Sum-rule bounds on the Van Vleck susceptibility of BeSe

BeSe has a bond of 1.87 Å, with z pointing from Be to Se. Ĥ is the Coulomb Hamiltonian of 8 electrons (30 more are frozen) in 8 orbitals: 8σ² 9σ² 4π⁴ of Hartree–Fock (RHF) in aug-cc-pVDZ, and the 4 virtual combinations spanning their coupled response to a magnetic field along x. Its rounded integrals define a finite-basis problem, not the continuum one. Energies are in Eh, with totals counted from E(RHF) = −2414.418 Eh. The Fock levels are 8σ −0.829 (76% on Se), 9σ −0.406 (79% on Se), 4π −0.321 (79% on Se), v₁ 0.075, v₂ 0.217, v₃ 0.335 and v₄ 0.461. Percentages are uncertified weights of orbitals on atoms and, below, of vectors in excitations i → a of the RHF determinant (only the largest are listed).

ψ is the lowest of 480 ¹A₁ states (in C₂v). An excited state n, at ω above it, has strength s = |⟨n|L_x|ψ⟩|², with the electrons' angular momentum taken about the centre of nuclear charge. Bound ξ_xx = ½Σs/ω in atomic units, from the sums m_k = Σsωᵏ, which are expectation values in ψ, and a sharp floor under ω. Bounds are rounded outwards. Widths are taken from the printed bounds; other table entries, intermediate steps and diagnostics use unrounded values.

L_x takes ψ into 444 excited ¹B₂ states, as 23% 4π → v₁, 23% 9σ → v₂ and 21% 9σ → v₄. The lowest (94% 4π → v₁) has ω ≥ Δ = 0.166. Both ψ and Δ come from an untimed diagonalization, and are then verified. The sums are m₀ = 0.946435, m₁ = 0.424251, m₂ = 0.254042 and m₃ = 0.190970. Putting every ω at Δ gives Unsöld's ξ_xx ≤ ½m₀/Δ = 0.47322/0.166 ≈ 2.86. The mean is a₁ = m₁/m₀ = 0.44826, so by convexity ξ_xx ≥ 0.47322/0.44826 ≈ 1.05. With the variance b₁² = m₂/m₀ − a₁² ≈ 0.06748, the worst case is a 2×2 matrix with elements a₁, b₁ and a* that has one level at Δ. That needs a* = 0.166 + 0.06748/(0.44826 − 0.166) ≈ 0.4051, so ξ_xx ≤ 0.47322/(0.44826 − 0.06748/0.4051) < 1.69. From m₃ the true element is a₂ ≈ 0.7588, and 0.47322/(0.44826 − 0.06748/0.7588) ≈ 1.31 is a lower bound again. In general the sums through m_2k fix k Lanczos steps, and ξ_xx = ½m₀/(a₁ − b₁²/(a₂ − b₂²/…)). As the derivatives of 1/ω alternate in sign, this is too low when cut off after a_k (Gauss), and too high when closed by the a* that puts a pole at Δ (Radau):
k | a_k | b_k | a* | ξ_xx ≥ | ≤ | width/middle
1 | 0.4483 | 0.2598 | 0.4051 | 1.05 | 1.69 | 47%
2 | 0.7588 | 0.3865 | 0.5882 | 1.31 | 1.51 | 14%
3 | 1.047 | 0.6148 | 0.9900 | 1.396 | 1.470 | 5.2%
4 | 1.381 | 0.6479 | 1.240 | 1.438 | 1.464 | 1.8%
5 | 1.893 | 0.8864 | 1.369 | 1.4518 | 1.4609 | 0.62%
6 | 1.964 | 1.015 | 1.899 | 1.4570 | 1.4604 | 0.23%
7 | 2.625 | 1.057 | 1.704 | 1.4590 | 1.4602 | 0.082%
8 | 2.813 | 1.325 | 1.751 | 1.45961 | 1.46006 | 0.031%

The 8 steps take 2 ms. At k = 2, Gauss puts the rounded strengths 0.7160 at 0.301 and 0.2304 at 0.906, and Radau 0.2986 at 0.166, 0.5651 at 0.497 and 0.0828 at 1.132. The uncertified spectrum's main lines are 0.236 at 0.167 (94% 4π → v₁), 0.339 at 0.366 (91% 9σ → v₂) and 0.0751 at 0.447 (91% 4π → v₃). Radau's pole at Δ gives 60% of its bound, and the real level 48% of ξ_xx. The upper side has 24% of the unrounded slack.

For comparison, coupled Hartree–Fock with all electrons and all of aug-cc-pVDZ gives ξ_xx = 2.40 (uncertified).